Lowest level of a polyomino of 14 squares with free, hard and attractive walls

· · A · ·
B C D E F
G H I J ·
K L M · ·
· N · · ·

In the union of these 14 unit squares, a particle has the energy ∫|∇ψ|² + ∮αψ², so that ∂ψ/∂n + αψ = 0 on the boundary. Here α = −0.5 along the bottom of M and the top of EF; α = ∞ (hard, ψ = 0) along the left of BGK, the right of A and the bottom of F; and α = 0 (free, or Neumann) on every other wall. Bound the lowest eigenvalue λ, in the continuum, and decide its sign. Where is the coarse lower bound's slack?

Bounds are rounded outwards (lower ones down, upper ones up). Gaps come from the printed numbers.

Along a straight run of squares, the energy per unit probability is at least the lowest level of an interval with the same length and end coefficients.

direction | runs | length | α at the ends | level ≥
along x | A | 1 | 0, ∞ | 2.467
along x | BCDEF | 5 | 0, ∞ | 0.098
along x | GHIJ | 4 | 0, ∞ | 0.154
along x | KLM | 3 | 0, ∞ | 0.274
along x | N | 1 | 0, 0 | 0
along y | ADIM | 4 | −0.5, 0 | −0.267
along y | BGK | 3 | 0, 0 | 0
along y | CHLN | 4 | 0, 0 | 0
along y | EJ | 2 | −0.5, 0 | −0.360
along y | F | 1 | −0.5, ∞ | 1.358

No square's two runs are cheaper than E's, so slicing gives λ ≥ −0.262.

From above, try a piecewise bilinear ψ with these corner values:

 ·  ·  1  0  ·  ·
 0  3  3  0  2  1
 0  4  6  5  0  0
 0  6 11  9  5  ·
 0 10 15 20  ·  ·
 · 15 14  ·  ·  ·

Summed over A to N, ∫|∇ψ|² = (34 + 76 + 34 + 124 + 76 + 16 + 160 + 156 + 136 + 244 + 424 + 246 + 400 + 84)/6 = 1105/3 and ∫ψ² = (52 + 148 + 592 + 502 + 136 + 28 + 304 + 1716 + 2230 + 934 + 784 + 4092 + 6994 + 6594)/36 = 12553/18. The integral of ψ² is 312 where α = −0.5. So λ ≤ 3822/12553 ≤ 0.3045.

Hersch's method gives each shared edge its own number p, and adds p∫ψ² over that edge to the energy on one side and −p∫ψ² on the other, which changes nothing in total. Each square then separates into intervals with these Robin coefficients at their ends (α at walls), and λ is at least the lowest square's level. The table gives each interval's two coefficients and its ground state, with rounded constants and coordinates measured within the square, and adds up the exact levels, each rounded down.

square | x ends: ground state | y ends: ground state | level ≥
A | (0, ∞): cos(πx/2) | (−1.38, 0): cosh(1.52(1−y)) | 2.467 − 2.308 = 0.159
B | (∞, −0.85): sin(0.661x) | (−0.26, 0): cosh(0.533(1−y)) | 0.436 − 0.285 = 0.151
C | (0.85, −0.05): cos(0.770x − 0.83) | (−0.39, 0): cosh(0.668(1−y)) | 0.592 − 0.447 = 0.145
D | (0.05, −0.4): cosh(0.646x + 0.078) | (−0.25, 1.38): sin(0.751(1−y) + 0.50) | −0.418 + 0.564 = 0.146
E | (0.4, 0.88): cos(1.06x − 0.36) | (−0.39, −0.5): cosh(0.982y − 0.42) | 1.116 − 0.965 = 0.151
F | (−0.88, 0): cosh(1.10(1−x)) | (∞, −0.5): sin(1.17y) | −1.209 + 1.358 = 0.149
G | (∞, −0.92): sin(0.486x) | (−0.27, 0.26): cosh(0.284(1−y) + 1.6) | 0.236 − 0.081 = 0.155
H | (0.92, −0.33): sin(0.489x + 0.49) | (−0.34, 0.39): sinh(0.285(1−y) + 0.93) | 0.238 − 0.082 = 0.156
I | (0.33, 0.18): cos(0.696x − 0.44) | (−0.45, 0.25): cosh(0.578(1−y) + 0.46) | 0.484 − 0.335 = 0.149
J | (−0.18, 0): cosh(0.437(1−x)) | (0, 0.39): cos(0.587y) | −0.192 + 0.344 = 0.152
K | (∞, −1.03): sinh(0.301x) | (0, 0.27): cos(0.497y) | −0.091 + 0.247 = 0.156
L | (1.03, −0.5): sin(0.113x + 0.11) | (−0.15, 0.34): cos(0.361y + 0.39) | 0.012 + 0.130 = 0.142
M | (0.5, 0): cos(0.653(1−x)) | (−0.5, 0.45): cosh(0.529(1−y) + 1.3) | 0.426 − 0.280 = 0.146
N | (0, 0): 1 | (0, 0.15): cos(0.378y) | 0.142

Hence λ ≥ 0.142, set by L and N. Subdividing tightens this. Each row below uses the optimal p on its grid for the lower bound, and Rayleigh–Ritz with piecewise biquadratic functions for the upper one. The best trial state's kinetic energy is 0.466. Graded parts grow as 1:3:5:… from both ends.

parts per side | numbers p | functions | lower | upper | gap/kinetic energy | time
1 | 18 | 64 | 0.148 | 0.253 | 23% | 9 ms
2 equal | 92 | 242 | 0.179 | 0.242 | 14% | 20 ms
4 graded | 408 | 934 | 0.205 | 0.232 | 5.8% | 40 ms
8 graded | 1712 | 3662 | 0.217 | 0.228 | 2.4% | 0.2 s
16 graded | 7008 | 14494 | 0.2219 | 0.2261 | 0.90% | 0.9 s

The attraction is too weak to pull λ below zero, which the printed certificate is the first to prove.

With undivided squares, the best p makes all 14 levels equal, and their Lagrange multipliers act as probabilities. On the best trial state the 14 inequalities have a total slack of 0.2261 − 0.148 ≈ 0.078. The shares, uncertified, are:

square | multiplier | trial probability | slack
M | 26.4% | 28.4% | 5.3%
N | 15.2% | 21.7% | 10.6%
L | 11.2% | 14.0% | 8.8%
I | 10.8% | 9.8% | 4.8%
H | 6.1% | 6.5% | 1.1%
J | 9.3% | 6.0% | 21.2%
D | 4.9% | 3.1% | 13.5%
C | 3.2% | 2.9% | 1.3%
K | 1.6% | 2.4% | 1.6%
E | 6.6% | 2.4% | 23.1%
G | 1.0% | 1.2% | 0.2%
F | 2.4% | 0.6% | 5.1%
B | 0.6% | 0.6% | <0.1%
A | 0.7% | 0.4% | 3.4%